Choosing moments to bound the energy of a C₁₂H₁₂ hydrocarbon with one square in the Hubbard model

The molecule is C₁₂H₁₂, with the SMILES C=CC(=C)C(C=C)=C1C=CC1=C. Its 12 carbons, numbered in that order, have one π orbital each, and the 12 bonds are 1–2–3–4, 5–6–7, 8–9–10–11–12, 3–5, 5–8 and 8–11. The Hamiltonian is H = −Σ tᵢⱼhᵢⱼ + U Σ nᵢ↑nᵢ↓, where hᵢⱼ = Σσ (c†ᵢσ cⱼσ + h.c.) hops along a bond. The hopping tᵢⱼ is 0.9 on 2–3, 3–5, 5–6, 8–9, 8–11 and 10–11, and 1.1 on the other bonds, with U = 1.5.

E₀ is the lowest energy of this finite lattice model with 12 π electrons. Which of 10 families of constraints raise a lower bound on it most cheaply?

Bounds are rounded outwards (lower ones down, upper ones up). Unless stated otherwise, gaps and percentages come from the printed numbers.

The Hückel levels are ±2.321, ±1.836, ±1.363, ±0.837, ±0.758 and ±0.481, so 12 free electrons close a shell below a gap of 0.962, at a total of −15.19. With the interaction, the best determinant found gives E₀ ≤ −10.69033, and a Lanczos vector of spin 0 over 853,776 determinants gives E₀ ≤ −11.28312. Their difference, 0.59279, serves as the correlation energy.

A ground state makes the matrix ⟨A†B⟩ positive semidefinite for A, B in any list of operators, and has ⟨A†(Σnᵢ − 12)⟩ = 0, so the least ⟨H⟩ under these conditions is a lower bound. The first list has 1, cᵢσ, nᵢ, nᵢ↑nᵢ↓, cᵢ↑cᵢ↓, the spins Sᵢ and their adjoints. Averaging over spin rotations and particle–hole conjugation leaves 312 unknown moments, and the bound is −15.19035, which up to rounding is no better than dropping the interaction. No state has the optimal moments found. They make atom 11 empty, single and double with probabilities p₀ = 0.000, p₁ = 1.000 and p₂ = 0.000, for which Cauchy–Schwarz limits √(⟨h₈,₁₁⟩² + ⟨h₁₀,₁₁⟩² + ⟨h₁₁,₁₂⟩²) to √(8p₁)(√p₀ + √p₂) = 0.00, yet they have √(0.584² + 0.641² + 1.800²) = 2.00.

At atom 3 the equations of motion are
  [c₃↑, H] = −0.9c₂↑ − 1.1c₄↑ − 0.9c₅↑ + 1.5n₃↓c₃↑,
  [n₃↓c₃↑, H] = 1.5n₃↓c₃↑ − 0.9(n₃↓c₂↑ − S⁻₃c₂↓ + c†₂↓c₃↑c₃↓) − 1.1(n₃↓c₄↑ − S⁻₃c₄↓ + c†₄↓c₃↑c₃↓) − 0.9(n₃↓c₅↑ − S⁻₃c₅↓ + c†₅↓c₃↑c₃↓).
They suggest some of these 10 candidates, each taken together with adjoints, spin-rotated images and i ↔ j:
- Hubbard operators: nᵢ↓cᵢ↑ on the 12 atoms
- bond hops: c†ᵢσ cⱼσ′ on the 12 bonds
- bond pairs: cᵢσ cⱼσ′ on the 12 bonds
- spin-dressed electrons: Sᶻᵢcⱼ↑ + S⁻ᵢcⱼ↓ on the 12 bonds
- pair-dressed holes: c†ⱼ↓cᵢ↑cᵢ↓ on the 12 bonds
- spin-3/2 operators: S⁺ᵢcⱼ↓ on the 12 bonds
- distant spin dressings: Sᶻᵢcₖ↑ + S⁻ᵢcₖ↓ on the 14 pairs i, k two bonds apart
- distant charge dressings: nᵢcₖ↑ on the 14 pairs i, k two bonds apart
- three-site density matrices: ρ ⪰ 0 on the 16 connected triples
- stationarity conditions: ⟨[H, A†B]⟩ = 0, true of any eigenstate, for A and B of the form cᵢ↑ or nᵢ↓cᵢ↑

Each round tries every candidate left. The table gives the share of the remaining gap that it closes, and in brackets the moments that it adds. Of those that close at least 2% and a third of the round's largest share, the best per added moment is kept. A row ends when its family is kept. We stop after six rounds. Figures for sets whose bounds aren't printed use unrounded values.

candidate | round 1 | round 2 | round 3 | round 4 | round 5 | round 6
Hubbard operators | 94% (96)
bond hops | 82% (366) | 0.4% (366) | 15% (350) | 0.4% (350) | 4% (318) | 6% (286)
bond pairs | 50% (132) | 0% (132) | 0% (116) | 0% (116) | 0% (116) | 0.3% (100)
spin-dressed electrons | 0% (248) | 61% (356)
pair-dressed holes | 65% (220) | 14% (340) | 14% (572) | 7% (572) | 8% (780) | 29% (684)
spin-3/2 operators | 0% (160) | 0% (148) | 22% (100)
distant spin dressings | 0% (310) | 41% (450) | 55% (722) | 43% (684)
distant charge dressings | 0% (310) | 14% (450) | 10% (722) | 10% (722) | 7% (1114) | 7% (1050)
three-site density matrices | 75% (584) | 17% (544) | 31% (464) | 12% (464) | 12% (432)
stationarity conditions | 0% (132) | 0% (94) | 1% (94) | 2% (94) | 1% (94) | 6% (78)

round | added | moments | largest block | seconds for the kept set | E₀ ≥ | gap/correlation energy
1 | Hubbard operators | 408 | 24 | 0.09 | −11.52120 | 40%
2 | spin-dressed electrons | 764 | 48 | 0.5 | −11.37643 | 16%
3 | spin-3/2 operators | 864 | 48 | 0.6 | −11.35625 | 12%
4 | distant spin dressings | 1548 | 76 | 2.7 | −11.32475 | 7.0%
5 | three-site density matrices | 1980 | 76 | 5.5 | −11.31959 | 6.2%
6 | pair-dressed holes | 2664 | 100 | 9.5 | −11.30916 | 4.4%

The spin-dressed electrons work together with the Hubbard operators: they raise the bound by under 0.001 in round 1, but by 0.14477 in round 2. Once the Hubbard operators are in, the gain from bond hops falls from 3.198 to under 0.001. Leaving one family out of the final set multiplies its gap by 4.3 (Hubbard operators), 2.6 (spin-dressed electrons), 1.00 (spin-3/2 operators), 1.72 (distant spin dressings), 1.47 (three-site density matrices) and 1.40 (pair-dressed holes).

Here are some uncertified moments of the optima found, beside the trial state's. Spin correlations are left out where the energy needn't fix them yet.

moment | round 1 | round 2 | round 6 | trial state
⟨n₁↑n₁↓⟩ | 0.156 | 0.167 | 0.172 | 0.173
⟨n₂↑n₂↓⟩ | 0.176 | 0.182 | 0.184 | 0.184
⟨n₃↑n₃↓⟩ | 0.182 | 0.193 | 0.195 | 0.197
⟨n₄↑n₄↓⟩ | 0.140 | 0.160 | 0.169 | 0.174
⟨n₅↑n₅↓⟩ | 0.171 | 0.187 | 0.196 | 0.200
⟨h₁₂⟩ | 1.744 | 1.767 | 1.779 | 1.783
⟨h₂₃⟩ | 0.737 | 0.700 | 0.683 | 0.676
⟨h₃₄⟩ | 1.586 | 1.629 | 1.645 | 1.661
⟨h₃₅⟩ | 0.736 | 0.713 | 0.699 | 0.679
⟨h₅₆⟩ | 0.795 | 0.754 | 0.730 | 0.720
⟨S₁·S₂⟩ | – | −0.436 | −0.434 | −0.435
⟨S₂·S₃⟩ | – | −0.100 | −0.063 | −0.060
⟨S₃·S₄⟩ | – | −0.376 | −0.372 | −0.375
⟨S₃·S₅⟩ | – | −0.100 | −0.067 | −0.059

The mean occupations per one-electron orbital, each rounded on its own, are:

level | round 1 | round 2 | round 6 | trial state
−2.321 | 1.987 | 1.980 | 1.978 | 1.978
−1.836 | 1.980 | 1.973 | 1.971 | 1.971
−1.363 | 1.964 | 1.962 | 1.960 | 1.960
−0.837 | 1.913 | 1.937 | 1.942 | 1.943
−0.758 | 1.896 | 1.926 | 1.936 | 1.939
−0.481 | 1.789 | 1.870 | 1.907 | 1.926
0.481 | 0.211 | 0.130 | 0.093 | 0.074
0.758 | 0.104 | 0.074 | 0.064 | 0.061
0.837 | 0.087 | 0.063 | 0.058 | 0.057
1.363 | 0.036 | 0.038 | 0.040 | 0.040
1.836 | 0.020 | 0.027 | 0.029 | 0.029
2.321 | 0.013 | 0.020 | 0.022 | 0.022

With the multipliers checked in interval arithmetic, the families kept give −11.30916 ≤ E₀ ≤ −11.28312. For other values of U, here is the bracket with the first list and Hubbard operators, and the share of it that one more family closes.

U | 1 | 2 | 4 | 8 | 16
E₀ ≤ | −12.455 | −10.235 | −7.133 | −4.147 | −2.177
E₀ ≥ | −12.573 | −10.610 | −7.953 | −5.126 | −2.877
bond hops | 0% | 2% | 5% | 5% | 3%
bond pairs | 0% | 0% | 0% | 0% | 0%
spin-dressed electrons | 60% | 61% | 62% | 63% | 65%
pair-dressed holes | 15% | 12% | 8% | 5% | 2%
spin-3/2 operators | 0% | 0% | 0% | 0% | 0%
distant spin dressings | 42% | 40% | 35% | 26% | 14%
distant charge dressings | 17% | 12% | 5% | 2% | 0.2%
three-site density matrices | 14% | 20% | 28% | 36% | 42%
stationarity conditions | 0% | 0% | 0% | 0% | 0%